Bounds from closed walks for the attractive Hubbard model on the honeycomb lattice at n = 1

Spin-½ electrons move on an infinite two-dimensional lattice with sites A and B in each cell. Each cell's bonds, with the far end's cell offset in brackets, are A–B, B–A(1,0), B–A(0,1). Each site has three bonds.

  H = −Σ_bonds t T_ij + Σ_sites U d_i,

with T_ij = Σ_σ (c†_iσ c_jσ + h.c.), n_i = n_i↑ + n_i↓ and d_i = n_i↑ n_i↓. Here t = 1 and U = −4. There is n = 1 electron per site, and e is the ground-state energy per site. What do closed walks prove about e and ⟨d⟩?

Bounds are rounded outwards (lower ones down, upper ones up). Gaps come from the printed bounds, as does the percentage after “at least”, which is rounded down.

The Langer–Mattis bound. The lattice is bipartite, with A on one side and B on the other, so averaging over particle–hole conjugation makes every ⟨n_iσ⟩ = ½. Then b_iσ = (2n_i,−σ − 1)c_iσ has {b, b†} = 1 and ⟨{c, b†}⟩ = 0, so c and b obey Pauli's principle as two orbitals would. Since d = (c†b + b†c)/4 + n_σ/2, H is quadratic in them apart from U/4 per site, and a level ε of the hopping matrix gives the block [[ε, −0.5], [−0.5, 0]] for each spin. Filling the negative levels gives
  e ≥ −1 − avg √(ε² + 1),
where avg is the mean over that matrix's spectrum. The Fermi sea in a staggered potential ±Δ, averaged over its sign, has ⟨d_i⟩ = ¼ + m_i², m_i being its staggered shift of ⟨n_i↑⟩. With |U|m² ≥ 2Δm − Δ²/|U|,
  e ≤ −1 + Δ²/4 − avg √(ε² + Δ²).

At wave vector k the levels solve ε² − 3 − 2 cos k₁ − 2 cos k₂ − 2 cos(k₁ − k₂) = 0. Let w count the walks of j steps to each site. Then Σw², averaged over the start, is M_2j = avg ε^2j.
  From A (and likewise B), by j:
    1: 1 on B(−1,0), B(0,−1), B. Σw² = 3.
    2: 3 on A; 1 on A(−1,0), A(−1,1), A(0,−1), A(0,1), A(1,−1), A(1,0). Σw² = 15.
    3: 5 on B(−1,0), B(0,−1), B; 2 on B(−1,−1), B(−1,1), B(1,−1); 1 on B(−2,0), B(−2,1), B(0,−2), B(0,1), B(1,−2), B(1,0). Σw² = 93.
    4: 15 on A; 8 on A(−1,0), A(−1,1), A(0,−1), A(0,1), A(1,−1), A(1,0); 2 on A(−2,1), A(−1,−1), A(−1,2), A(1,−2), A(1,1), A(2,−1); 1 on A(−2,0), A(−2,2), A(0,−2), A(0,2), A(2,−2), A(2,0). Σw² = 639.
    5: 31 on 3 sites; 18 on 3 sites; 11 on 6 sites; 3 on 6 sites; 2 on 3 sites; 1 on 6 sites. Σw² = 4653.
    6: 93 on A; 60 on 6 sites; 24 on 6 sites; 15 on 6 sites; 3 on 12 sites; 1 on 6 sites. Σw² = 35169.
So M_2 = 3, M_4 = 15, M_6 = 93, M_8 = 639, M_10 = 4653 and M_12 = 35169.

In x = ε², the square root has negative even derivatives and positive odd ones. So Gauss's quadrature overestimates its mean, and Radau's, with an extra node at x = 0, underestimates it.
  One Gauss node, at M_2: e ≥ −1 − √(3 + 1) ≥ −3.0000.
  One Radau node, at M_4/M_2 = 5 with weight M_2²/M_4 = 0.6, and Δ = 1.5: −1 + 0.5625 − (0.4) × 1.5 − (0.6)√(5 + 2.25) gives e ≤ −2.6530.
More nodes are zeros of the orthogonal polynomials P_(j+1) = εP_j − a_j P_(j−1), with a_j = 3, 2, 3, 5/3, 44/15, 393/220. Each sum is of weight × square root, and its bound is certified from unrounded values.
  Gauss, to M_6: x² − 8x + 9 = 0 at 1.35425 and 6.64575; 0.68898 × 1.53436 + 0.31102 × 2.76509 ≈ 1.91714, so e ≥ −2.9172.
  Radau, to M_8, Δ = 1.36: 3x² − 29x + 52 = 0 at 2.37818 and 7.28849; 0.19231 × 1.36000 + 0.58792 × 2.05616 + 0.21977 × 3.02293 ≈ 2.13475, so e ≤ −2.6723.
  Gauss, to M_10: 5x³ − 63x² + 204x − 132 = 0 at 0.85976, 3.93308 and 7.80715; 0.49109 × 1.36373 + 0.36018 × 2.22105 + 0.14873 × 2.96768 ≈ 1.91108, so e ≥ −2.9111.
  Radau, to M_12, Δ = 1.35: 44x³ − 633x² + 2555x − 2524 = 0 at 1.46616, 4.84523 and 8.07498; 0.10381 × 1.35000 + 0.50615 × 1.81347 + 0.27609 × 2.58219 + 0.11395 × 3.14603 ≈ 2.12944, so e ≤ −2.6738.
Walks of 16 steps give −2.9103 ≤ e ≤ −2.6739, and of 24 or 32 steps give −2.9101 ≤ e ≤ −2.6739, in <0.1 s. By Radau's rule the lower formula is at most −2.9100.

Anderson's bound instead spreads one cell of H − μN over equivalent terms of an operator h on the sites A01 B01 A02 B10 A11 B11, numbered from 1, and takes its lowest level over all particle numbers. Sites are named by position, so B10 is site B of cell (1,0). The best weights, at μ = −2, round to
  h = −1.96(T_12 + T_23 + T_45 + T_56)/4 − 1.04 T_25 − 0.47(d_1 + d_3 + d_4 + d_6)/4 − 7.53(d_2 + d_5)/2 + 0.23(n_1 + n_3 + n_4 + n_6)/4 + 3.77(n_2 + n_5)/2.
With 0, 1, 2, … electrons the lowest levels are about 0.00, −0.35, −1.44, −1.63, −1.918, −1.889, −1.923, −1.892, −1.923, −1.63, −1.45, −0.35, 0.00. The proved minimum gives e ≥ [−1.9235 − 2 × 2]/2 ≥ −2.9618. A separate certificate, not shown, has less rounded coefficients, and its own minimum over all particle numbers gives −2.9617.
Below, U varies, and the best bounds' gap is relative to U/2 minus the upper bound.
U | Langer–Mattis | cluster | upper bound | gap
−1 | −1.8510 | −1.9971 | −1.8220 | 2.2%
−2 | −2.1717 | −2.2918 | −2.0727 | 9.2%
−4 | −2.9101 | −2.9617 | −2.6739 | 35%
−8 | −4.6081 | −4.5579 | −4.3637 | 53%
−16 | −8.3503 | −8.2726 | −8.1860 | 47%
The cluster is better at U = −8 and −16. At large |U| the two formulas tend to U/2 − 6/|U| and U/2 − 3/|U|.

At U = −4, a matrix-product state of bond dimension 120 on independent strips improves the upper bound to −2.6909, so at least 7% of the gap between the two 32-step bounds lies on the upper side. Thus −2.9101 ≤ e ≤ −2.6909. The lower bound comes from walks of 32 steps, by a separate certificate that is not shown. Since e is concave in U with slope ⟨d⟩, the chord to U = −1 gives ⟨d⟩ ≥ (−1.8510 + 2.6909)/3 ≥ 0.279, and that to U = −16 gives ⟨d⟩ ≤ (−2.6909 + 8.2726)/12 ≤ 0.466. Uncertified, the lower formula's slope is 0.394, and the best trial state has 0.381.